Hydrogen at the focus of a hard spheroid

Let r₁ and r₂ be the distances from z = −2 and z = 2 on the axis. An electron is kept to r₁ + r₂ < 12, with ψ = 0 on the boundary and H = −½∇² − 1/r₂, in atomic units. Enclose E, the lowest level with L_z = 2, in the 3D continuum.

Bounds are rounded outwards (lower ones down, upper ones up), as are the least and greatest ratios before they are added. Gaps come from the printed numbers.

Removing the wall gives E ≥ −1/18. The ball of radius 4 about the nucleus fits inside, so a local-energy bound in it gives E ≤ 0.6214. The ball of radius 8 contains the cavity, so a local-energy bound in it gives E ≥ 0.04605.

With ξ, η = (r₁ ± r₂)/4 and ψ = (x + iy)² f(ξ)g(η), 2r₁r₂(H − ε)ψ/ψ = α(ξ) + β(η), where
  αf = (1 − ξ²)f″ − 6ξf′ − (8εξ² + 4ξ)f,
  βg = (η² − 1)g″ + 6ηg′ + (8εη² − 4η)g.
For positive f and g that vanish at the wall, min α + min β ≥ 0 proves E ≥ ε, and max α + max β ≤ 0 proves E ≤ ε, since (H − ε)ψ/ψ then has one sign (Barta). Put ξ = 1 + 2t in f and η = 1 − 2t in g, with derivatives in t from now on. When a quotient's numerator and denominator are expanded in t^j(1 − t)^(n − j), it is a weighted mean of the ratios of their coefficients.

At ε = 0.23:
  αf = −(t + t²)f″ − (3 + 6t)f′ − (5.84 + 15.36t + 7.36t²)f, and a finite α needs f″(1) = −(9/2)f′(1),
  f = (1 − t)(58 − 62t + 10t² + 9t³ − 3t⁴) = 58 − 120t + 72t² − t³ − 12t⁴ + 3t⁵,
  α = (21.28 − 24.8t − 21.96t² + 73.16t³ − 44.32t⁴ − 20.16t⁵ + 22.08t⁶)/(58 − 62t + 10t² + 9t³ − 3t⁴),
  with ratios 21.28/58 ≈ 0.367, 102.88/286 ≈ 0.360, 173.24/570 ≈ 0.304, 162.92/589 ≈ 0.277, 114.6/334 ≈ 0.343, 26.52/99 ≈ 0.268, 5.28/12 ≈ 0.440.
  βg = −(t − t²)g″ − (3 − 6t)g′ − (2.16 − 0.64t − 7.36t²)g,
  g = 7 − 5t − t² + t³,
  β = (−0.12 − 6.72t + 21.48t² − 15.6t³ − 6.72t⁴ + 7.36t⁵)/(7 − 5t − t² + t³),
  with ratios −0.12/7 ≈ −0.017, −7.32/30 ≈ −0.244, −6.6/49 ≈ −0.135, 7.32/38 ≈ 0.193, −0.96/14 ≈ −0.069, −0.32/2 ≈ −0.160.
Since 0.26 − 0.25 > 0, E ≥ 0.23.

At ε = 0.25:
  αf = −(t + t²)f″ − (3 + 6t)f′ − (6 + 16t + 8t²)f,
  f = (1 − t)(145 − 135t − 8t² + 41t³ − 11t⁴) = 145 − 280t + 127t² + 49t³ − 52t⁴ + 11t⁵,
  α = (−30 − 6t + 39t² + 25t³ + 24t⁴ − 152t⁵ + 88t⁶)/(145 − 135t − 8t² + 41t³ − 11t⁴),
  with ratios −30/145 ≈ −0.2069, −186/735 ≈ −0.2531, −441/1492 ≈ −0.2956, −479/1559 ≈ −0.3072, −177/889 ≈ −0.1991, −83/264 ≈ −0.3144, −12/32 ≈ −0.3750.
  βg = −(t − t²)g″ − (3 − 6t)g′ − (2 − 8t²)g,
  g = 7 − 5t − t² + t³,
  β = (1 − 12t + 29t² − 18t³ − 8t⁴ + 8t⁵)/(7 − 5t − t² + t³),
  with ratios 1/7 ≈ 0.1429, −7/30 ≈ −0.2333, −9/49 ≈ −0.1837, 7/38 ≈ 0.1842, 0/14 ≈ 0.0000, 0/2 ≈ 0.0000.
Since −0.199 + 0.185 < 0, E ≤ 0.25.

Polynomials fitted to flatten α and β do better, and are checked exactly. Numerical solutions guide the fits and each ε. The ranges are taken at ε ≈ E, and gaps are relative to the rise 0.294 above the free level. Degree 3 gave no enclosure.
degree | range of α | range of β | lower | upper | relative gap | seconds
2 | 20 | 0.59 | 0.10 | 0.93 | 2.8 | 0.2
4 | 0.46 | 0.0079 | 0.230 | 0.250 | 0.068 | 0.1
6 | 0.0046 | 4.0e-5 | 0.23852 | 0.23869 | 5.8e-4 | 0.1
8 | 2.3e-5 | 6.4e-8 | 0.23860238 | 0.23860322 | 2.9e-6 | 0.2
11 | 6.7e-9 | 1.2e-10 | 0.23860279567 | 0.23860279593 | 8.8e-10 | 0.3
α and β approach the separation constants 0.06887 and −0.06887 (uncertified).

Varying the wall's ξ:
wall's ξ | lower | upper
2.4 | 0.522678 | 0.522679
3 | 0.238602 | 0.238603
3.8 | 0.084930 | 0.084931
4.6 | 0.018540 | 0.018541